Bottom of the lowest band, from local energies, in a tetragonal lattice with space group P4mm

A particle in the infinite continuum has H = −∇² + V, where

V = −C₁ + 0.8 C₂ − 0.6 C₃
C₁ = cos z
C₂ = sin z
C₃ = cos x cos z + cos y cos z

The coordinates are the phases bᵢ·r of the cell's reciprocal basis, so ∇² = ∂x² + ∂y² + 0.75∂z², with energies in units of ħ²b₁²/2m. Reciprocal vectors G = (h, j, l) have integer entries, and |G|² = h² + j² + 0.75l². Bound the least energy E₀, which is measured from V's mean.

Bounds are rounded outwards (lower ones down, upper ones up). Percentages come from the printed numbers.

Term by term V ≥ −(1×1 + 0.8×1 + 0.6×2) = −3, and subdividing the cell proves V ≥ v = −2.35. To improve on E₀ ≥ −2.35, write H = (∇ + ∇S)†·(∇ + ∇S) + ε, with S real and periodic. Here ε = V + ∇²S − |∇S|² is the local energy of exp(−S). The first term is nonnegative and annihilates exp(−S), so min ε ≤ E₀ ≤ max ε (Barta).

Build S from C₁, C₂ and C₃. Each symmetrized wave C below has −∇²C = tC, so its coefficient in ∇Cᵢ·∇Cⱼ is that in CᵢCⱼ times (tᵢ + tⱼ − t)/2.

wave | t | size at most
C₁ | 0.75 | 1
C₂ | 0.75 | 1
C₃ | 1.75 | 2
C₄ = cos x + cos y | 1 | 2
C₅ = cos x cos y | 2 | 1
C₆ = cos 2z | 3 | 1
C₇ = sin 2z | 3 | 1
C₈ = cos 2x + cos 2y | 4 | 2
C₉ = cos x cos 2z + cos y cos 2z | 4 | 2
C₁₀ = cos x sin 2z + cos y sin 2z | 4 | 2
C₁₁ = cos x cos y cos 2z | 5 | 1
C₁₂ = cos 2x cos 2z + cos 2y cos 2z | 7 | 2

C₁² = 1/2 + (1/2) C₆, so |∇C₁|² = 3/8 − (3/8) C₆
C₁C₂ = (1/2) C₇, so ∇C₁·∇C₂ = −(3/8) C₇
C₁C₃ = (1/2) C₄ + (1/2) C₉, so ∇C₁·∇C₃ = (3/8) C₄ − (3/8) C₉
C₂² = 1/2 − (1/2) C₆, so |∇C₂|² = 3/8 + (3/8) C₆
C₂C₃ = (1/2) C₁₀, so ∇C₂·∇C₃ = −(3/8) C₁₀
C₃² = 1/2 + C₅ + (1/2) C₆ + (1/4) C₈ + C₁₁ + (1/4) C₁₂, so |∇C₃|² = 7/8 + (3/4) C₅ + (1/8) C₆ − (1/16) C₈ − (3/4) C₁₁ − (7/16) C₁₂

For S = s₁C₁ + s₂C₂ + s₃C₃, ε has mean −0.375 s₁² − 0.375 s₂² − 0.875 s₃², and its terms include C₁ times −1 − 0.75 s₁, C₂ times 0.8 − 0.75 s₂ and C₃ times −0.6 − 1.75 s₃.

The coefficients −4/3, 16/15 and −12/35 would make ∇²S cancel V. Tuned for a term-by-term estimate, S = 0.16 C₂ − 0.34 C₃ gives
ε = −0.11075 − C₁ + 0.68 C₂ − 0.005 C₃ − 0.0867 C₅ − 0.02405 C₆ + 0.007225 C₈ − 0.0408 C₁₀ + 0.0867 C₁₁ + 0.050575 C₁₂.
The waves add up to at most 2.0847 in size, so E₀ ≥ −2.196.

Tuned for the true minimum, S = −0.33 C₁ + 0.45 C₂ − 0.29 C₃ gives
ε = −0.1903625 − 0.7525 C₁ + 0.4625 C₂ − 0.0925 C₃ − 0.071775 C₄ − 0.063075 C₅ − 0.0456125 C₆ − 0.111375 C₇ + 0.00525625 C₈ + 0.071775 C₉ − 0.097875 C₁₀ + 0.063075 C₁₁ + 0.03679375 C₁₂.
At (0, 0, 0), ε ≈ −1.089, and subdivision proves −1.128 ≤ ε ≤ 1.05 everywhere.

Since min ε is concave in S, it can be maximized numerically, and then proved by subdivision. The listed waves join S in order of their terms' sizes in the last ε above. The shortfall is measured from the upper end of −0.78804 ≤ E₀ ≤ −0.78803, which Ritz's method and a Schur complement give in 802 fully symmetric functions (the ground state is positive, so it has that symmetry).

waves in S | rounded coefficients of C₁, C₂, C₃ | E₀ ≥ | relative shortfall | time
C₁, C₂ and C₃ | −0.33, 0.45, −0.29 | −1.127 | 43% | 58 ms
+ C₄, C₁₀ | −0.64, 0.40, −0.18 | −0.950 | 21% | 0.2 s
+ C₇, C₉, C₁₂ | −0.78, 0.56, −0.24 | −0.894 | 13% | 0.4 s
+ C₅, C₆, C₈, C₁₁ | −0.75, 0.56, −0.25 | −0.847 | 7.5% | 1.3 s
+ 12 more from the previous row's ε | −0.91, 0.63, −0.26 | −0.815 | 3.4% | 0.8 s
+ 24 more from the previous row's ε | −0.98, 0.68, −0.27 | −0.7961 | 1.0% | 1.7 s

Add one wave to C₁, C₂ and C₃ and optimize again, for six of the nine others. C₄ with a rounded coefficient of −0.18 gives E₀ ≥ −0.953 (removing 51% of the shortfall), C₅ with −0.13 gives −1.040 (26%), C₇ with −0.037 gives −1.103 (7.1%), C₉ with 0.018 gives −1.107 (5.9%), C₁₀ with −0.015 gives −1.114 (3.8%) and C₁₂ with 0.0057 gives −1.088 (12%).

Second-order perturbation theory gives −1²×(1/2)/0.75 − 0.8²×(1/2)/0.75 − 0.6²×(1/2)/1.75 ≈ −1.196, which is provably too low, by about 52% of |E₀|.